Three-spin clusters in a Heisenberg magnet on the complete bipartite graph of 3 + 3 sites

Site i has spin sᵢ and spin vector Sᵢ (ħ = 1). Enclose the lowest eigenvalue E₀ of
  (a) H = S₁·S₄ + 2S₁·S₅ + S₁·S₆ + 2S₂·S₄ + S₂·S₅ + S₂·S₆ + S₃·S₄ + S₃·S₅ + 2S₃·S₆, with all spins 1/2
  (b) H = 4S₁·S₄ + 4S₁·S₅ + 4S₁·S₆ + 4S₂·S₄ + 4S₂·S₅ − S₂·S₆ − S₃·S₄ + 4S₃·S₅ + 4S₃·S₆, with all spins 1/2
  (c) H = S₁·S₄ + 2S₁·S₅ + S₁·S₆ + S₂·S₄ + 2S₂·S₅ + S₂·S₆ + 2S₃·S₄ + S₃·S₅ + 2S₃·S₆, with all spins 1/2

Bounds are rounded outwards (lower ones down, upper ones up). Percentages come from the rounded numbers as printed.

(a) Giving each term its own lowest eigenvalue, E₀ ≥ −9. On the doublets of three spins ½, the swaps 2Sᵢ·Sⱼ + ½ act as reflections in mirrors 60° apart. So a cluster with couplings u, v, w has the levels −(u + v + w)/4 ± R/2, with R² = u² + v² + w² − uv − uw − vw, and a quartet at (u + v + w)/4. Split H into these parts:
  S₁·S₄ + S₂·S₄ has R² = 1 + 1 − 1 = 1, minimum −1
  S₁·S₅ + S₂·S₅ has R² = 1, minimum −1
  S₁·S₅ + S₃·S₅ has R² = 1, minimum −1
  S₁·S₆ + S₃·S₆ has R² = 1, minimum −1
  S₂·S₄ + S₃·S₄ has R² = 1, minimum −1
  S₂·S₆ + S₃·S₆ has R² = 1, minimum −1
The shared terms add up: 1 + 1 = 2 for S₂·S₄, S₁·S₅, S₃·S₆. So E₀ ≥ −6.

For an upper bound, take 2a + b + c, where a = (1,5)(2,4)(3,6), b = (1,4)(2,6)(3,5), c = (1,6)(2,5)(3,4) are products of singlets (↑↓ − ↓↑)/√2. Between two of them, Sᵢ·Sⱼ is −3/4 or 3/4 times the overlap if their bonds link i to j in an odd or even number of steps, and otherwise 0. So
  ⟨a|H|a⟩ = (3/4)(−2 − 2 − 2) = −9/2
  ⟨a|b⟩ = 1/4, ⟨a|H|b⟩ = (3/16)(−1 − 2 − 1 − 2 − 1 − 1 − 1 − 1 − 2) = −9/4
  ⟨a|c⟩ = 1/4, ⟨a|H|c⟩ = (3/16)(−1 − 2 − 1 − 2 − 1 − 1 − 1 − 1 − 2) = −9/4
  ⟨b|H|b⟩ = (3/4)(−1 − 1 − 1) = −9/4
  ⟨b|c⟩ = 1/4, ⟨b|H|c⟩ = (3/16)(−1 − 2 − 1 − 2 − 1 − 1 − 1 − 1 − 2) = −9/4
  ⟨c|H|c⟩ = (3/4)(−1 − 1 − 1) = −9/4
and ⟨H⟩ = [4·(−9/2) + 4·(−9/4) + 4·(−9/4) − 9/4 + 2·(−9/4) − 9/4]/[4 + 4·(1/4) + 4·(1/4) + 1 + 2·(1/4) + 1] = −90/17 ≤ −5.2941.

Hence −6 ≤ E₀ ≤ −5.2941, a gap of 13% of the trial energy's depth below the spectrum's mean (at 0). Numerically (uncertified) E₀ ≈ −5.3028, so the lower bound has 99% of the slack.

(b) Term by term, E₀ ≥ −43/2. Split H into these parts:
  −S₂·S₆ ≥ −1/4
  −S₃·S₄ ≥ −1/4
  2S₁·S₄ + 2S₂·S₄ has R² = 4 + 4 − 4 = 4, minimum −2
  2S₁·S₅ + 2S₂·S₅ has R² = 4, minimum −2
  2S₁·S₅ + 2S₃·S₅ has R² = 4, minimum −2
  2S₁·S₆ + 2S₃·S₆ has R² = 4, minimum −2
  2S₁·S₄ + 2S₁·S₆ has R² = 4, minimum −2
  2S₂·S₄ + 2S₂·S₅ has R² = 4, minimum −2
  2S₃·S₅ + 2S₃·S₆ has R² = 4, minimum −2
Here 2 + 2 = 4 for S₁·S₄, S₂·S₄, S₁·S₅, S₂·S₅, S₃·S₅, S₁·S₆, S₃·S₆. So E₀ ≥ −29/2 = −14.5.

For an upper bound, take a + b + c, where a = (1,4)(2,5)(3,6), b = (1,6)(2,4)(3,5), c = (1,5)(2,4)(3,6). So
  ⟨a|H|a⟩ = (3/4)(−4 − 4 − 4) = −9
  ⟨a|b⟩ = 1/4, ⟨a|H|b⟩ = (3/16)(−4 − 4 − 4 − 4 − 4 + 1 + 1 − 4 − 4) = −39/8
  ⟨a|c⟩ = 1/2, ⟨a|H|c⟩ = (3/8)(−4 − 4 − 4 − 4 − 4) = −15/2
  ⟨b|H|b⟩ = (3/4)(−4 − 4 − 4) = −9
  ⟨b|c⟩ = 1/2, ⟨b|H|c⟩ = (3/8)(−4 − 4 − 4 − 4 − 4) = −15/2
  ⟨c|H|c⟩ = (3/4)(−4 − 4 − 4) = −9
and ⟨H⟩ = [−9 + 2·(−39/8) + 2·(−15/2) − 9 + 2·(−15/2) − 9]/[1 + 2·(1/4) + 2·(1/2) + 1 + 2·(1/2) + 1] = −267/22 ≤ −12.1363.

Hence −14.5 ≤ E₀ ≤ −12.1363, a gap of 19% of the trial energy's depth below the spectrum's mean (at 0). Numerically E₀ ≈ −12.1965, so the lower bound has 97% of the slack.

(c) Term by term, E₀ ≥ −39/4. Split H into these parts:
  (1/2)S₁·S₄ + (1/2)S₂·S₄ has R² = 1/4 + 1/4 − 1/4 = 1/4, minimum −1/2
  2S₁·S₅ + 2S₂·S₅ has R² = 4, minimum −2
  (1/2)S₁·S₆ + (1/2)S₃·S₆ has R² = 1/4, minimum −1/2
  (1/2)S₁·S₄ + (1/2)S₁·S₆ has R² = 1/4, minimum −1/2
  (1/2)S₂·S₄ + (1/2)S₃·S₄ has R² = 1/4, minimum −1/2
  S₂·S₆ + S₃·S₆ has R² = 1, minimum −1
  S₃·S₄ + S₃·S₅ has R² = 1, minimum −1
  (1/2)S₃·S₄ + (1/2)S₃·S₆ has R² = 1/4, minimum −1/2
Here 1/2 + 1/2 = 1 for S₁·S₄, S₂·S₄, S₁·S₆; 1/2 + 1 + 1/2 = 2 for S₃·S₆, S₃·S₄. So E₀ ≥ −13/2 = −6.5.

For an upper bound, take 3a + 3b + 2c − d, where a = (1,4)(2,5)(3,6), b = (1,5)(2,6)(3,4), c = (1,6)(2,4)(3,5), d = (1,4)(2,6)(3,5). So
  ⟨a|H|a⟩ = (3/4)(−1 − 2 − 2) = −15/4
  ⟨a|b⟩ = 1/4, ⟨a|H|b⟩ = (3/16)(−1 − 2 − 1 − 1 − 2 − 1 − 2 − 1 − 2) = −39/16
  ⟨a|c⟩ = 1/4, ⟨a|H|c⟩ = (3/16)(−1 − 2 − 1 − 1 − 2 − 1 − 2 − 1 − 2) = −39/16
  ⟨a|d⟩ = 1/2, ⟨a|H|d⟩ = (3/8)(−1 − 2 − 1 − 1 − 2) = −21/8
  ⟨b|H|b⟩ = (3/4)(−2 − 1 − 2) = −15/4
  ⟨b|c⟩ = 1/4, ⟨b|H|c⟩ = (3/16)(−1 − 2 − 1 − 1 − 2 − 1 − 2 − 1 − 2) = −39/16
  ⟨b|d⟩ = 1/2, ⟨b|H|d⟩ = (3/8)(−1 − 2 − 1 − 2 − 1) = −21/8
  ⟨c|H|c⟩ = (3/4)(−1 − 1 − 1) = −9/4
  ⟨c|d⟩ = 1/2, ⟨c|H|d⟩ = (3/8)(−1 − 1 − 1 − 1 − 1) = −15/8
  ⟨d|H|d⟩ = (3/4)(−1 − 1 − 1) = −9/4
and ⟨H⟩ = [9·(−15/4) + 18·(−39/16) + 12·(−39/16) − 6·(−21/8) + 9·(−15/4) + 12·(−39/16) − 6·(−21/8) + 4·(−9/4) − 4·(−15/8) − 9/4]/[9 + 18·(1/4) + 12·(1/4) − 6·(1/2) + 9 + 12·(1/4) − 6·(1/2) + 4 − 4·(1/2) + 1] = −379/68 ≤ −5.5735.

Hence −6.5 ≤ E₀ ≤ −5.5735, a gap of 17% of the trial energy's depth below the spectrum's mean (at 0). Numerically E₀ ≈ −5.5784, so the lower bound has over 99% of the slack.